Magnetization steps of spins 1 on a cube

All 8 sites have spin s = 1. H = Σ J Sᵢ·Sⱼ over 12 bonds:
J = 1 on 1–2, 1–4, 1–6, 2–3, 2–7, 3–4, 3–8, 4–5, 5–6, 5–8, 6–7, 7–8
Bound the lowest energy E(S) of each total spin. With M the total Sᶻ, which M are provably the ground state's in H − hM?

Bounds on E(S) are rounded outwards (lower ones down, upper ones up). Gaps, steps and percentages come from the printed numbers.

The polarized state has E(8) = 12×1 = 12. A magnon Σ uᵢS⁻ᵢ lowers this by ε if εuᵢ = Σⱼ J sⱼ(uᵢ − uⱼ). Here Σⱼ J sⱼ is 3 on every site, which leads to ε(ε − 2)³(ε − 4)³(ε − 6) = 0. The largest ε is 6. With each spin split into 2s spins 1/2, magnons are bosons whose hard cores and SᶻSᶻ repulsion (J > 0) only raise the energy, so E(8 − k) ≥ 12 − 6k, and ε is the saturation field. A mode with this ε has u = 1 on {1,3,5,7} and −1 on {2,4,6,8}.

For S = 2, split H − 1.5M into solvable pieces and their symmetry images, whose minima add up to a lower bound. S(A) sums the spins on the sites A, and a ⊗ b → c gives the sizes of two spins and of their sum. M′ is a piece's own M:
  0.5 S(1,3)·S(2,4) − 0.5M′ is least at 2 ⊗ 2 → 0: 0.5×(−6) − 0.5×0 = −3 [6 images]
Bonds in several pieces get their full J: 2×0.5 = 1 on 1–2 (and bonds equivalent by symmetry). The pieces' fields total 3×0.5 = 1.5 on every site. The sum is −6×3 = −18, so at M = S, E(S) ≥ −18 + 1.5S.

A moment bound minimizes ⟨H⟩ requiring only ⟨O†O⟩ ≥ 0 for spin polynomials O of a given degree (at degree 3, scalars and vectors on connected sites), and that S² acts as S(S+1) in the moments used. From degree 2 it also uses two facts about a sector's lowest state: ⟨[H, Sᵢ·Sⱼ×Sₖ]⟩ = 0, and ⟨[O, [H, O]]⟩ ≥ 0 for O = Σ c Sᵢ·Sⱼ. At S = 2 the sizes are 3 (<0.1 s), 24 (<0.1 s) and 87 (0.1 s) moments. Certified bounds on E(S), with the pieces retuned for each S:
S | multiplets | magnons ≥ | pieces ≥ | degree 1 ≥ | degree 2 ≥ | degree 3 ≥ | trial ≤
7 | 7 | 6.000 | 6.000 | −3.001 | 5.878 | 5.999 | 6.000
6 | 28 | 0.000 | 0.000 | −8.251 | 0.517 | 0.662 | 0.672
5 | 76 | −6.000 | −4.500 | −12.751 | −4.087 | −3.951 | −3.931
4 | 154 | −12.000 | −9.000 | −16.501 | −7.929 | −7.818 | −7.794
3 | 238 | −18.000 | −12.000 | −19.501 | −11.005 | −10.924 | −10.899
2 | 280 | −24.000 | −15.000 | −21.751 | −13.313 | −13.257 | −13.235
1 | 232 | −30.000 | −16.000 | −23.251 | −14.851 | −14.812 | −14.796
0 | 91 | −36.000 | −16.000 | −24.001 | −15.615 | −15.581 | −15.578

Relative to the spectrum's width, about 12 + 15.578 = 27.578, the worst gaps to the trial energies are 74% for magnons (at S = 0), 6.4% for pieces (at S = 2), 33% for degree 1 (at S = 7), 0.57% for degree 2 (at S = 5) and 0.091% for degree 3 (at S = 3).

M = S is lowest wherever its trial energy − hS is below the lower bound − hS′ of every other spin S′. That proves these steps below saturation:
  M = 0 between h = 0 and −14.812 + 15.578 = 0.766
  M = 1 between h = −14.796 + 15.581 = 0.785 and −13.257 + 14.796 = 1.539
  M = 2 between h = −13.235 + 14.812 = 1.577 and −10.924 + 13.235 = 2.311
  M = 3 between h = −10.899 + 13.257 = 2.358 and −7.818 + 10.899 = 3.081
  M = 4 between h = −7.794 + 10.924 = 3.13 and −3.951 + 7.794 = 3.843
  M = 5 between h = −3.931 + 7.818 = 3.887 and 0.662 + 3.931 = 4.593
  M = 6 between h = 0.672 + 3.951 = 4.623 and 6 − 0.672 = 5.328
  M = 7 between h = 6 − 0.662 = 5.338 and 12 − 6 = 6
The widest of these, at M = 0, spans 13% of the saturation field. The graph is bipartite, so Lieb–Mattis gives S = 0 at h = 0 without any numerics.